Bottom of the lowest band, from local energies, in a centred rectangular lattice with plane group cm

A particle in the infinite continuum has H = −∇² + V, where

V = −3 C₁ − 1.5 C₂
C₁ = cos x cos y
C₂ = sin 2y

The coordinates are the phases bᵢ·r of the conventional cell's reciprocal basis, so ∇² = ∂x² + 1.5∂y², with energies in units of ħ²b₁²/2m. Reciprocal vectors G = (h, j) have integer entries with h + j even, and |G|² = h² + 1.5j². Bound the least energy E₀, which is measured from V's mean.

Bounds are rounded outwards (lower ones down, upper ones up). Percentages come from the printed numbers.

Term by term V ≥ −(3×1 + 1.5×1) = −4.5, and subdividing the cell proves V ≥ v = −3.9. To improve on E₀ ≥ −3.9, write H = (∇ + ∇S)†·(∇ + ∇S) + ε, with S real and periodic. Here ε = V + ∇²S − |∇S|² is the local energy of exp(−S). The first term is nonnegative and annihilates exp(−S), so min ε ≤ E₀ ≤ max ε (Barta).

Build S from C₁ and C₂. Each symmetrized wave C below has −∇²C = tC, so its coefficient in ∇Cᵢ·∇Cⱼ is that in CᵢCⱼ times (tᵢ + tⱼ − t)/2.

wave | t | size at most
C₁ | 2.5 | 1
C₂ | 6 | 1
C₃ = cos x sin y | 2.5 | 1
C₄ = cos 2x | 4 | 1
C₅ = cos 2y | 6 | 1
C₆ = cos 2x cos 2y | 10 | 1
C₇ = cos x sin 3y | 14.5 | 1
C₈ = cos 4y | 24 | 1

C₁² = 1/4 + (1/4) C₄ + (1/4) C₅ + (1/4) C₆, so |∇C₁|² = 5/8 + (1/8) C₄ − (1/8) C₅ − (5/8) C₆
C₁C₂ = (1/2) C₃ + (1/2) C₇, so ∇C₁·∇C₂ = (3/2) C₃ − (3/2) C₇
C₂² = 1/2 − (1/2) C₈, so |∇C₂|² = 3 + 3 C₈

For S = s₁C₁ + s₂C₂, ε has mean −0.625 s₁² − 3 s₂², and its terms include C₁ times −3 − 2.5 s₁ and C₂ times −1.5 − 6 s₂.

The coefficients −1.2 and −0.25 would make ∇²S cancel V. Tuned for a term-by-term estimate, S = −0.33 C₁ − 0.25 C₂ gives
ε = −0.2555625 − 2.175 C₁ − 0.2475 C₃ − 0.0136125 C₄ + 0.0136125 C₅ + 0.0680625 C₆ + 0.2475 C₇ − 0.1875 C₈.
The waves add up to at most 2.953 in size, so E₀ ≥ −3.21.

Tuned for the true minimum, S = −0.57 C₁ − 0.19 C₂ gives
ε = −0.3113625 − 1.575 C₁ − 0.36 C₂ − 0.3249 C₃ − 0.0406125 C₄ + 0.0406125 C₅ + 0.2030625 C₆ + 0.3249 C₇ − 0.1083 C₈.
At (0, 0), ε ≈ −1.79, and subdivision proves −1.81 ≤ ε ≤ 1.8 everywhere.

Since min ε is concave in S, it can be maximized numerically, and then proved by subdivision. The listed waves join S in order of their terms' sizes in the last ε above. The shortfall is measured from the upper end of −1.0126 ≤ E₀ ≤ −1.0125, which Ritz's method and a Schur complement give in 464 fully symmetric functions (the ground state is positive, so it has that symmetry).

waves in S | rounded coefficients of C₁, C₂ | E₀ ≥ | relative shortfall | time
C₁ and C₂ | −0.57, −0.20 | −1.81 | 79% | 27 ms
+ C₃, C₇ | −0.84, −0.17 | −1.36 | 34% | 44 ms
+ C₄, C₅, C₆, C₈ | −0.85, −0.20 | −1.24 | 22% | 47 ms
+ 8 more from the previous row's ε | −0.87, −0.23 | −1.14 | 13% | 0.1 s
+ 16 more from the previous row's ε | −0.90, −0.23 | −1.079 | 6.6% | 0.4 s

The dual of the first row minimizes the energy over densities subject only to the uncertainty relation ⟨−∇²⟩ ≥ (25/16) ⟨C₁⟩²/⟨5/8 + (1/8) C₄ − (1/8) C₅ − (5/8) C₆⟩ and those for other mixtures of C₁ and C₂. These means are uncertified:

mean of | relaxed density | ground state
C₁ | 0.59 | 0.48
C₂ | 0.49 | 0.28
−∇² | 0.71 | 0.85

Second-order perturbation theory gives −3²×(1/4)/2.5 − 1.5²×(1/2)/6 ≈ −1.0875, which is provably too low, by about 7.4% of |E₀|.